Bounds from concavity in the site-dependent Hubbard model on a chain with four-rings, hexagons and four sites per cell at n = 1

Spin-½ electrons move on an infinite one-dimensional lattice with sites A, B, C and D in each cell. Each cell's bonds, with the far end's cell offset in brackets, are of three types:
  α: A–C, A–D
  β: B–C, D–B(1)
  γ: A–D(1), C–A(1)
Coordination numbers are 4 for A, 2 for B, and 3 for C and D.

  H = −Σ_bonds t T_ij + Σ_sites (U/2) q_i²,

with T_ij = Σ_σ (c†_iσ c_jσ + h.c.) and q_i = n_i − 1. Here t = 1; U = 12 on A and B; U = 0 on C and D. There is n = 1 electron per site, and e is the ground-state energy per site. Let x = 12 be the value of U where it is not zero. What do energy bounds at other values of x prove about w = ⟨∂H/∂x⟩ per site, in any ground state at x = 12?

Bounds on e and w are rounded outwards (lower ones down, upper ones up). Gaps come from the printed numbers.

Here w = 0.125⟨q_i² on A⟩ + 0.125⟨q_i² on B⟩, averaged over equivalent terms. The ground state at x = 12 is a trial state at any other x, so e(x) ≤ e(12) + (x − 12)w. A lower bound at a larger x therefore limits w from below, and one at a smaller x from above.

Lower bounds come from Anderson's argument. In a symmetry-averaged state equivalent terms have equal means, so one cell of H has the same mean as any cluster operator h with the same total coefficient for each type of term. That mean is at least the lowest level of h over all particle numbers. The equivalent sites are C ~ D. The coefficients are optimized on the sites A0 B0 C0 A1, and then on A0 B0 C0 A1 D1 B2 C2, there with T_ij and S_i·S_j allowed on further pairs (S_i the spin at i), in 2 s a point. Sites are named by position, so B1 is site B of cell 1. Upper bounds are from matrix-product states of bond dimension up to 56. The gap between the two is given relative to the energy that the upper bound gains over uncorrelated sites, filled at random so as to minimize just the on-site terms. These have energy 0.

At x = 12, with sites numbered from 1 as listed, the coefficients on four sites round to
  h = −2 T_13 − 2 T_23 − 2 T_34 + 3 q_1² + 3 q_4² + 6 q_2².
With 0, 1, 2, … electrons the lowest levels are about 12.00, 5.16, 0.04, −3.22, −4.578, −3.22, 0.04, 5.16, 12.00. The proved minimum gives e ≥ −4.5779/4 ≥ −1.145.

At x = 24, the coefficients on four sites round to
  h = −2 T_13 − 2 T_23 − 2 T_34 + 6 q_1² + 6 q_4² + 12 q_2².
The levels are about 24.00, 11.64, 4.38, −1.72, −3.309, −1.72, 4.38, 11.64, 24.00. The proved minimum gives e ≥ −3.3087/4 ≥ −0.828.

The table's other lower bounds, including all those on 7 sites, come from separate certificates that are not shown. Unless stated otherwise, what follows uses the better lower bound in each row.
x | lower bound, 4 sites | lower bound, 7 sites | upper bound | gap
0 | −1.733 | −1.610 | – | –
3 | −1.544 | −1.324 | – | –
6 | −1.388 | −1.111 | −0.902 | 23%
9 | −1.257 | −0.950 | – | –
12 | −1.145 | −0.826 | −0.618 | 34%
18 | −0.965 | −0.650 | – | –
24 | −0.828 | −0.531 | −0.363 | 46%
36 | −0.635 | −0.384 | – | –
48 | −0.509 | −0.299 | – | –

The chords from x = 12 are:
  to 0: w ≤ (−0.618 + 1.610)/12 ≤ 0.083
  to 3: w ≤ (−0.618 + 1.324)/9 ≤ 0.079
  to 6: w ≤ (−0.618 + 1.111)/6 ≤ 0.083
  to 9: w ≤ (−0.618 + 0.950)/3 ≤ 0.111
  to 18: w ≥ (−0.650 + 0.618)/6 ≥ −0.006
  to 24: w ≥ (−0.531 + 0.618)/12 ≥ 0.007
  to 36: w ≥ (−0.384 + 0.618)/24 ≥ 0.009
  to 48: w ≥ (−0.299 + 0.618)/36 ≥ 0.008
So 0.009 ≤ w ≤ 0.079, from x = 36 and 3. The trial state has 0.034 (uncertified). With four sites the range is 0.003 to 0.093. The short chord to 18 is not the best, and over so small a step the gap 0.208 amounts to 0.035 in w.

At x = 6 the best chords go to 18 and 0: w ≥ (−0.650 + 0.902)/12 ≥ 0.021 and w ≤ (−0.902 + 1.610)/6 ≤ 0.118, against 0.064 in the trial state.
At x = 24 the best chords go to 48 and 12: w ≥ (−0.299 + 0.363)/24 ≥ 0.002 and w ≤ (−0.363 + 0.826)/12 ≤ 0.039, against 0.013 in the trial state.
These two ranges overlap, so they do not prove that w changes at all. Concavity also fills in the table: e(15) is at least the average of −0.826 and −0.650, so at least −0.738, and at most −0.618 + 3 × (0.079) ≤ −0.381.